Free energy of the hard-core lattice gas on the dual martini lattice with two types of bond

The infinite dual martini lattice has sites A and B in each cell (x,y). With a bare letter meaning cell 0, the bonds of type 1 are the translates of A–A(1,0), A–A(0,1), A–B, A–B(−1,0) and A–B(0,−1); those of type 2 are the translates of A–A(1,−1). Each site holds n = 0 or 1 particles. The Boltzmann weight has a factor (1 − nᵢnⱼ) for each bond of type 1, (3/5)^(nᵢnⱼ) for each bond of type 2 and 3^nᵢ for each site. Z sums these weights on a box of N sites with free boundaries. Bound p = lim (ln Z)/N, which is −βf per site.

Bounds are rounded outwards (lower ones down, upper ones up). Gaps and percentages come from the printed numbers.

Give the states 0, 1 independent probabilities (1, 0) on A; (1/4, 3/4) on B, which breaks no exclusion. By Gibbs–Bogoliubov, p is at least any state's entropy plus its mean log weight, here 0.2812 + (3/8) ln 3, so p ≥ 0.6931.

Order the sites by y, then x, then letter, and write the weight as a product of one factor W per site, which depends on that site and on a few earlier ones, its shield. Summing over the last site turns its W into a number R(shield), and so on backwards, so each site multiplies Z by between min R and max R. Moving a positive factor from some sites in one W to their translates in another leaves p unchanged, and can make R more even. Each site is numbered 0, and its shield 1, 2, … is the first k of its list, but always includes those before the semicolon, with which it interacts.
A: B(−1,0), A(−1,0), A(1,−1), B(0,−1), A(0,−1); B(1,−1), A(2,−1), B(2,−1), A(3,−1), A(−2,0), B(−2,0), B(3,−1), A(4,−1), A(−3,0)
B: A; A(1,−1), B(1,−1), A(2,−1), A(−1,0), B(2,−1), B(−1,0), A(3,−1), B(3,−1), A(−2,0), B(−2,0), A(4,−1), B(4,−1), A(−3,0)
States that break an exclusion within the shield cannot occur, and are left out.

With nothing moved, only the sites that interact with site 0 matter.
A: With the exclusion already obeyed on 1–2, 3–4, 3–5 and 4–5, W = (1 − n₀n₁)(1 − n₀n₂)(1 − n₀n₄)(1 − n₀n₅) · (3/5)^(n₀n₃) · 3^n₀, so R(00000) = 1 + 3 = 4, R(00100) = 1 + 9/5 = 14/5, and otherwise R = 1.
B: W = (1 − n₀n₁) · 3^n₀, so R(0) = 1 + 3 = 4, R(1) = 1.
Hence 1 × 1 ≤ e^(2p) ≤ 4 × 4, and 0.000 ≤ p ≤ 1.387.

At k = 1, move factors from 2 of A to 0 of A; 3 of A to 0 of A; 5 of A to 0 of A; 1 of A to 0 of B; 4 of A to 0 of B and 1 of B to 0 of A.
A: With the exclusion already obeyed on 1–2, 3–4, 3–5 and 4–5, W = (1 − n₀n₁)(1 − n₀n₂)(1 − n₀n₄)(1 − n₀n₅) · (3/5)^(n₀n₃) · 3^n₀ · (4/5)^(2n₀ − n₁ − n₂ − n₄ − n₅) · (6/7)^(n₀ − n₃) · (9/26)^n₀, so R(00000) = 1 + 0.570 = 1.570, R(00100) = 1.16667 + 0.39877 ≈ 1.565, R(01001) = R(01010) = R(10001) = R(10010) = 1.563, R(01100) = R(10100) = 1.458, and otherwise R = 1.250.
B: W = (1 − n₀n₁) · 3^n₀ · (4/5)^(2n₀) · (26/9)^n₁, so R(0) = 1 + 48/25 = 73/25, R(1) = 26/9.
Hence, rounding outwards, 1.250 × 26/9 ≤ e^(2p) ≤ 1.570 × 73/25, and 0.642 ≤ p ≤ 0.762.

Next, arbitrary moved factors are optimized for each side separately, the lower one by a local search. The upper bound is then the Markov entropy decomposition, which replaces the entropy per site by that of a site given its shield. Gaps are relative to Δ ≈ 0.715, the midpoint of the best bounds.
k | shield states | p ≥ | p ≤ | gap/Δ | time
1 | 14 | 0.693 | 0.759 | 9.2% | 0.1 s
2 | 16 | 0.693 | 0.756 | 8.8% | 0.1 s
3 | 18 | 0.7121 | 0.7181 | 0.84% | 0.2 s
4 | 20 | 0.7134 | 0.7164 | 0.42% | 0.1 s
6 | 42 | 0.7134 | 0.7164 | 0.42% | 0.1 s
8 | 91 | 0.71533 | 0.71563 | 0.042% | 0.2 s
10 | 239 | 0.71534 | 0.71561 | 0.038% | 0.3 s
12 | 527 | 0.715427 | 0.715440 | 0.0018% | 0.6 s
14 | 1,393 | 0.715428 | 0.715440 | 0.0017% | 3 s

Adding B(1,−1) for B at k = 3 divides the gap by 11, while adding A(1,−1) for B at k = 2 removes 4.5% of it. The table's lower bounds first beat the product state's at k = 3. The Bethe approximation, 0.7234, lies 1.1% of Δ above the best upper bound. At k = 12, the upper bound is 1.387 with nothing moved, 0.7590 with one-site factors, 0.716394 with pairs and 0.715440 with all.

The local distribution that attains the k = 14 upper bound has, uncertified, ⟨nᵢnⱼ⟩ = 0.004 on type 2 and ⟨nᵢ⟩ = 0.350, against 0 and 0.375 in the product state. With the weight 3^(nᵢ) changed to w^(nᵢ), w = 300/101 gives p ≤ 0.711962 and w = 303/100 gives p ≤ 0.718928. As p is convex in ln w, with slope ⟨nᵢ⟩, chords to p ≥ 0.715428 prove 0.3483 ≤ ⟨nᵢ⟩ ≤ 0.3518, averaged over sites.